The best order of 8 unequal inverse-square repellers on a ring

8 classical particles move on a circle of radius 1: 3 of kind A (charge q = 3), 3 of kind B (charge q = 4) and 2 of kind C (charge q = 9). A pair at chord distance r adds qq′/r². Find the order in the ground state, and enclose its energy E₀.

Bounds, including the cost of other orders, are rounded outwards (lower ones down, upper ones up), and the closest rival's energy down and its slack up. Percentages come from the printed bounds.

Clusters first. Each pair is best off diametrically opposite, which gives AA 3 × 2.25, AB 9 × 3, AC 6 × 6.75, BB 3 × 4, BC 6 × 9, CC 1 × 20.25. So E₀ ≥ 160.5. The sum of a triple's three such pair energies has the minimum (certified as below) AAA 9.000 (×1), AAB 10.968 (×9), AAC 20.250 (×6), ABB 13.292 (×9), ABC 24.235 (×18), ACC 43.013 (×3), BBB 16.000 (×1), BBC 28.718 (×6), BCC 49.736 (×3). Each pair lies in 6 triples, and dividing the total by 6 gives E₀ ≥ 208.60. The 70 clusters of 4, divided by 15, give 256.05. The 56 clusters of 5, divided by 20, give 303.82.

In a fixed cyclic order a pair's angle θ stays between 0 and 2π, and with r = 2 sin(θ/2) its energy has a second derivative of at least (1/8)qq′. Under shifts δ with Σqδ = 0, the pairs' Taylor terms ½ × (1/8)qq′(δ − δ′)² add up to (39/16)Σqδ², as Σq = 39. So trial angles with net torques G (per radian) bound their whole order by E ≥ E_trial − Σ (4/39)G²/q. Take ABACABBC at 0, 38.8, 77.6, 127, 176.4, 215.3, 257.3, 310.5 degrees. For each later particle, a row gives the distance, the pair energy and the torque on that particle, each calculated from the angles.
A₁ | 0.664, 27.1909, 77.213 | 1.253, 5.7306, 7.127 | 1.79, 8.4279, 4.202 | 1.999, 2.2522, 0.071 | 1.906, 3.3037, −1.051 | 1.562, 4.9187, −3.934 | 0.837, 38.5107, −83.536
B₂ | 0.664, 27.1909, 77.213 | 1.392, 18.5837, 19.177 | 1.865, 3.4513, 1.339 | 1.999, 4.0037, 0.122 | 1.888, 4.4878, −1.567 | 1.393, 18.5503, −19.109
A₃ | 0.836, 38.6569, 84.046 | 1.519, 3.9029, 3.345 | 1.865, 3.449, 1.334 | 2, 3, 0.008 | 1.791, 8.4206, −4.189
C₄ | 0.836, 38.6569, 84.046 | 1.393, 18.5503, 19.109 | 1.815, 10.9304, 5.062 | 1.999, 20.2689, −0.619
A₅ | 0.666, 27.0567, 76.618 | 1.298, 7.1272, 8.36 | 1.842, 7.9603, 3.371
B₆ | 0.717, 31.146, 81.138 | 1.477, 16.5042, 15.07
B₇ | 0.896, 44.8904, 89.644
particle | G | slack
A₁ | −0.092 | 0.00029
B₂ | 0.038 | 3.7×10⁻⁵
A₃ | −0.204 | 0.0014
C₄ | −0.173 | 0.00034
A₅ | 0.452 | 0.0070
B₆ | −0.076 | 0.00015
B₇ | −0.577 | 0.0085
C₈ | 0.632 | 0.0046
The rows' pair energies sum to 90.3347 + 76.2677 + 57.4294 + 88.4065 + 42.1442 + 47.6502 + 44.8904. The minimum for ABACABBC is therefore in [447.100, 447.124].

trial for ABACABBC | lower | upper | gap/E₀
equal spacing | −96 | 461 | 125%
equilibrium rounded to 5° | 367 | 449 | 18%
equilibrium rounded to 1° | 445.0 | 447.2 | 0.49%
equilibrium rounded to 0.1° | 447.100 | 447.124 | 0.0054%
Measured from the final upper bound, the cluster bounds leave 64%, 53%, 43% and 32%.

The closest rival, ABBACABC, taken at 0, 38.74, 80.17, 118.89, 168.28, 217.92, 257.22, 310.57, has the torques 0.02, −0.01, −0.058, 0.06, −0.014, 0.019, 0.015, −0.032, so it can't go below its energy less its slack, 447.2126 − 0.0003 = 447.2123. Certifying all 38 orders (up to rotation and reflection) at their equilibria, in interval arithmetic, took 0.09 s. The table has the lowest 14 and the highest two.
rank | order | spacings, each to the nearest degree | E, at least
1 | ABACABBC | 39, 39, 49, 49, 39, 42, 53, 49 | 447.12271
2 | ABBACABC | 39, 41, 39, 49, 50, 39, 53, 49 | 447.2126
3 | AACABBBC | 36, 49, 49, 39, 42, 42, 53, 50 | 447.240
4 | ABBBACAC | 39, 41, 41, 39, 49, 50, 50, 49 | 447.365
5 | ABACBABC | 39, 39, 49, 53, 39, 39, 53, 49 | 447.611
6 | AABCABBC | 36, 39, 53, 49, 39, 42, 53, 49 | 447.745
7 | AABCBBAC | 36, 39, 53, 53, 42, 39, 49, 49 | 447.758
8 | ABABCABC | 39, 38, 39, 53, 50, 39, 53, 49 | 447.809
9 | ABABCBAC | 39, 38, 39, 53, 53, 39, 50, 49 | 447.816
10 | AACBABBC | 36, 49, 53, 39, 38, 42, 53, 50 | 447.819
11 | AAACBBBC | 36, 36, 49, 53, 42, 42, 53, 49 | 447.912
12 | AABBCABC | 35, 38, 42, 53, 50, 39, 53, 49 | 447.944
13 | AABBCBAC | 35, 38, 42, 53, 53, 39, 50, 49 | 447.956
14 | ABBABCAC | 39, 41, 38, 38, 53, 50, 50, 49 | 447.991
37 | AABABCCB | 35, 38, 38, 38, 53, 67, 53, 38 | 452.45
38 | AAABBCCB | 35, 35, 38, 42, 53, 67, 53, 38 | 452.80
The first equilibrium's energy is at most 447.12272. So 447.12271 ≤ E₀ ≤ 447.12272, and the ground state is ABACABBC. Any inequivalent order costs at least 0.089 more, about 0.020% of E₀.